Rydberg blockade on a 10-site patch of the honeycomb lattice, at detuning Δ = 1

10 atoms sit on a triangular grid of spacing 1 (dots are empty):
   1   2   .   .   .
 3   .   4   5   .
   .   6   .   7   8
 .   .   9  10   .
A radius of 1.9 blockades 23 pairs: 1–2, 1–3, 1–4, 2–3, 2–4, 2–5, 2–6, 3–6, 4–5, 4–6, 4–7, 4–9, 5–6, 5–7, 5–8, 5–10, 6–9, 6–10, 7–8, 7–9, 7–10, 8–10, 9–10. No such pair may be doubly excited. In units of half the Rabi frequency, H = −Σ σˣᵢ − Δk on the allowed configurations, where k counts excited atoms and Δ = 1. Bound the lowest energy E₀.

Bounds, including those on Hψ/ψ, ⟨k⟩ and the cliques' levels, are rounded outwards (lower ones down, upper ones up). Widths come from the printed bounds.

Keeping the blockade only inside the cliques {1,2,3}, {4,6,9}, {5,7,8,10} enlarges the space, which can only lower the energy. Each clique is then a superatom whose drive grows as √size, with lowest level −(1 + √(1 + 4×4))/2 > −2.562 and −(1 + √(1 + 4×3))/2 > −2.303, so E₀ ≥ −2.562 − 2×2.303 = −7.168.

Off-diagonal elements are ≤ 0, so E₀ ≥ min Hψ/ψ for any ψ > 0 (Barta). The N(k) configurations with k excitations leave at most F(k) atoms free to be excited. Take ψ = 0.72ᵏ. Then Hψ/ψ (last column) is lowest for an excited set that leaves the most free:
k | N | such a set | its free atoms | F | −k/0.72 − k − 0.72F ≥
0 | 1 | {} | {1…10} | 10 | −7.2
1 | 10 | {1} | {5…10} | 6 | −6.71
2 | 22 | {8,9} | {1,2,3} | 3 | −6.94
3 | 9 | {1,5,9} | {} | 0 | −7.17
So this ψ gives E₀ ≥ −7.20. From above, ψ = 0.75ᵏ weights the rows by N×0.5625ᵏ ≈ 1, 5.63, 6.96, 1.60. The unrounded weights give ⟨k⟩ ≥ 1.603, so E₀ ≤ −(1 + 2/0.75)⟨k⟩ ≤ −5.87.

Now let ψ be any function of k. Barta gives E₀ ≥ −6.95 if every ratio r(k) = ψ(k+1)/ψ(k) has F(k)r(k) ≤ 6.95 − k − k/r(k−1). Rounding each down:
  r(0) = 6.95/10 → 0.695
  r(1) = (6.95 − 1 − 1/0.695)/6 → 0.751
  r(2) = (6.95 − 2 − 2/0.751)/3 → 0.762
and finally 6.95 − 3 − 3/0.762 ≈ 0.013 ≥ 0. This is a tridiagonal eigenproblem with squared off-diagonals (k+1)F(k) = 10, 12, 9. Rayleigh's upper bound replaces F(k) by its mean (k+1)N(k+1)/N(k), giving 10, 2²×22/10 ≈ 8.80, 3²×9/22 ≈ 3.68.

Or each excited atom brings its own factor:
atoms | neighbours | factor | true occupation ≈
1, 3 | 1: {2,3,4} | 0.8 | 0.27
8 | 8: {5,7,10} | 0.68 | 0.40
9 | 9: {4,6,7,10} | 0.87 | 0.38
2 | 2: {1,3,4,5,6} | 0.65 | 0.08
7, 10 | 7: {4,5,8,9,10} | 0.68 | 0.05
4, 6 | 4: {1,2,5,6,7,9} | 0.7 | 0.09
5 | 5: {2,4,6,7,8,10} | 0.57 | 0.11
Of the 42 configurations, none is worse than the first of these three:
  {2,8,9} excited, none free: −3 − 1/0.65 − 1/0.68 − 1/0.87 ≥ −7.159
  {1,5,9} excited, none free: −3 − 1/0.8 − 1/0.57 − 1/0.87 ≥ −7.154
  {3,4,8} excited, none free: −3 − 1/0.8 − 1/0.7 − 1/0.68 ≥ −7.150
So E₀ ≥ −7.159, against −7.20 with one factor.

Barta's and Rayleigh's bounds, each optimized separately, with parameters counted after symmetry and widths relative to the 3.1433 that driving provably gains below −3:
  ψ(k), from the two tridiagonal eigenvalues (3 parameters): [−6.9451, −5.9458], 32%
  a factor per excited atom (7 parameters): [−7.1441, −6.0945], 33%
  × a function of k (9 parameters): [−6.6170, −6.1105], 16%
  × a factor per free atom (15 parameters): [−6.2237, −6.1408], 2.6%
  × pair factors at distance 2 in the blockade graph (21 parameters): [−6.1642, −6.1426], 0.69%
  eigenvector (all 42 configurations): [−6.1434, −6.1433]

Eigenvectors also give E₀ ≥ −5.7145 at Δ = 0.75 and −6.6084 at 1.25. By concavity in Δ, the ground state's ⟨k⟩ lies between 4(6.1433 − 5.7145) = 1.7152 and 4(6.6084 − 6.1433) = 1.8604.